A donor and its image at an impenetrable interface

Let r₁ and r₂ be the distances from z = −5 and z = 5 on the axis. An electron is kept to z > 0, with ψ = 0 on the boundary and H = −½∇² + 0.5/r₁ − 1/r₂ (its own image is neglected), in effective atomic units. Enclose E, the lowest level with L_z = 2, in the 3D continuum.

Bounds are rounded outwards (lower ones down, upper ones up), as are the least and greatest ratios before they are added. Gaps come from the printed numbers.

Removing the wall and the repulsion gives E ≥ −1/18.

With ξ, η = (r₁ ± r₂)/10 and ψ = (x + iy)² f(ξ)g(η), 2r₁r₂(H − ε)ψ/ψ = α(ξ) + β(η), where
  αf = (1 − ξ²)f″ − 6ξf′ − (50εξ² + 5ξ)f,
  βg = (η² − 1)g″ + 6ηg′ + (50εη² − 15η)g.
For positive f and g that vanish at the wall, min α + min β ≥ 0 proves E ≥ ε, and max α + max β ≤ 0 proves E ≤ ε, since (H − ε)ψ/ψ then has one sign (Barta). Write ε = −p²/50. Put t = (ξ − 1)/(ξ + 1) in f and η = 1 − t in g, with derivatives in t from now on. The form f = e^(−pξ)(ξ + 1)^σ u(t), with σ = 2.5/p − 3, keeps α bounded. When a quotient's numerator and denominator are expanded in t^j(1 − t)^(n − j), it is a weighted mean of the ratios of their coefficients.

At p = 0.97:
  9409αu = −(9409t − 18818t² + 9409t³)u″ − (28227 − 63278.92t − 1455t²)u′ + (28499.3081 + 6273t)u,
  u = 10 − t,
  α = (313220.081 − 29048.2281t − 7728t²)/[9409(10 − t)],
  with ratios 313220.081/94090 ≈ 3.3289, 597391.9339/178771 ≈ 3.3417, 276443.8529/84681 ≈ 3.2645.
  βg = −(2t − t²)g″ − (6 − 6t)g′ − (15.9409 − 16.8818t + 0.9409t²)g, and a finite β needs g″(1) = 0,
  g = (1 − t)(13 − 15t + 10t² − t³ − 3t⁴ + 2t⁵) = 13 − 28t + 25t² − 11t³ − 2t⁴ + 5t⁵ − 2t⁶,
  β = (−39.2317 + 58.5769t − 144.8677t² + 310.8724t³ − 288.4681t⁴ + 50.4137t⁵ + 36.5863t⁶ − 1.8818t⁷)/(13 − 15t + 10t² − t³ − 3t⁴ + 2t⁵),
  with ratios −39.2317/13 ≈ −3.0178, −216.045/76 ≈ −2.8427, −617.272/193 ≈ −3.1983, −907.9221/279 ≈ −3.2542, −695.227/248 ≈ −2.8033, −343.6454/135 ≈ −2.5455, −132/42 ≈ −3.1429, −18/6 ≈ −3.0000.
Since 3.264 − 3.255 > 0, E ≥ −0.01882.

At p = 0.93:
  8649αu = −(8649t − 17298t² + 8649t³)u″ − (25947 − 54866.28t − 3255t²)u′ + (20587.9401 + 4553t)u,
  u = 7 − t,
  α = (170062.5807 − 43583.2201t − 7808t²)/[8649(7 − t)],
  with ratios 170062.5807/60543 ≈ 2.809, 296541.9413/112437 ≈ 2.637, 118671.3606/51894 ≈ 2.287.
  βg = −(2t − t²)g″ − (6 − 6t)g′ − (15.8649 − 16.7298t + 0.8649t²)g,
  g = (1 − t)(13 − 15t + 12t² − 9t³ + 9t⁴ − 6t⁵ + 2t⁶) = 13 − 28t + 27t² − 21t³ + 18t⁴ − 15t⁵ + 8t⁶ − 2t⁷,
  β = (−38.2437 + 23.4609t + 123.4305t² − 435.4848t³ + 602.2689t⁴ − 358.4583t⁵ + 28.1073t⁶ + 38.649t⁷ − 1.7298t⁸)/(13 − 15t + 12t² − 9t³ + 9t⁴ − 6t⁵ + 2t⁶),
  with ratios −38.2437/13 ≈ −2.942, −282.4887/89 ≈ −3.174, −783.1668/271 ≈ −2.890, −1343.8701/476 ≈ −2.823, −1579.6251/529 ≈ −2.986, −1156.1364/383 ≈ −3.019, −515.1894/177 ≈ −2.911, −150/48 ≈ −3.125, −18/6 ≈ −3.000.
Since 2.81 − 2.82 < 0, E ≤ −0.01729.

Polynomials fitted to flatten α and β do better, and are checked exactly. Numerical solutions guide the fits and each ε. The ranges are taken at ε ≈ E, and gaps are relative to the free level's binding 1/18 for charge 1.
degree | range of α | range of β | lower | upper | relative gap | seconds
2 | 3.2e-4 | 16 | −0.053 | −0.003 | 0.90 | 0.2
3 | 1.7e-5 | 1.8 | −0.0204 | −0.0157 | 0.085 | 0.2
4 | 1.2e-6 | 1.5 | −0.0202 | −0.0163 | 0.070 | 0.2
6 | 1.5e-8 | 0.084 | −0.01816 | −0.01796 | 0.0036 | 0.1
8 | 3.4e-10 | 0.0050 | −0.018070 | −0.018058 | 2.2e-4 | 0.1
11 | 2.3e-12 | 5.9e-5 | −0.01806431 | −0.01806417 | 2.5e-6 | 0.2
15 | 1.6e-14 | 1.2e-7 | −0.01806424067 | −0.01806424038 | 5.2e-9 | 0.2
α and β approach the separation constants 2.984 and −2.984 (uncertified).

Varying the nucleus's z:
nucleus's z | lower | upper
3.5 | −0.013460 | −0.013459
4.5 | −0.016406 | −0.016405
5 | −0.018065 | −0.018064
7 | −0.024809 | −0.024808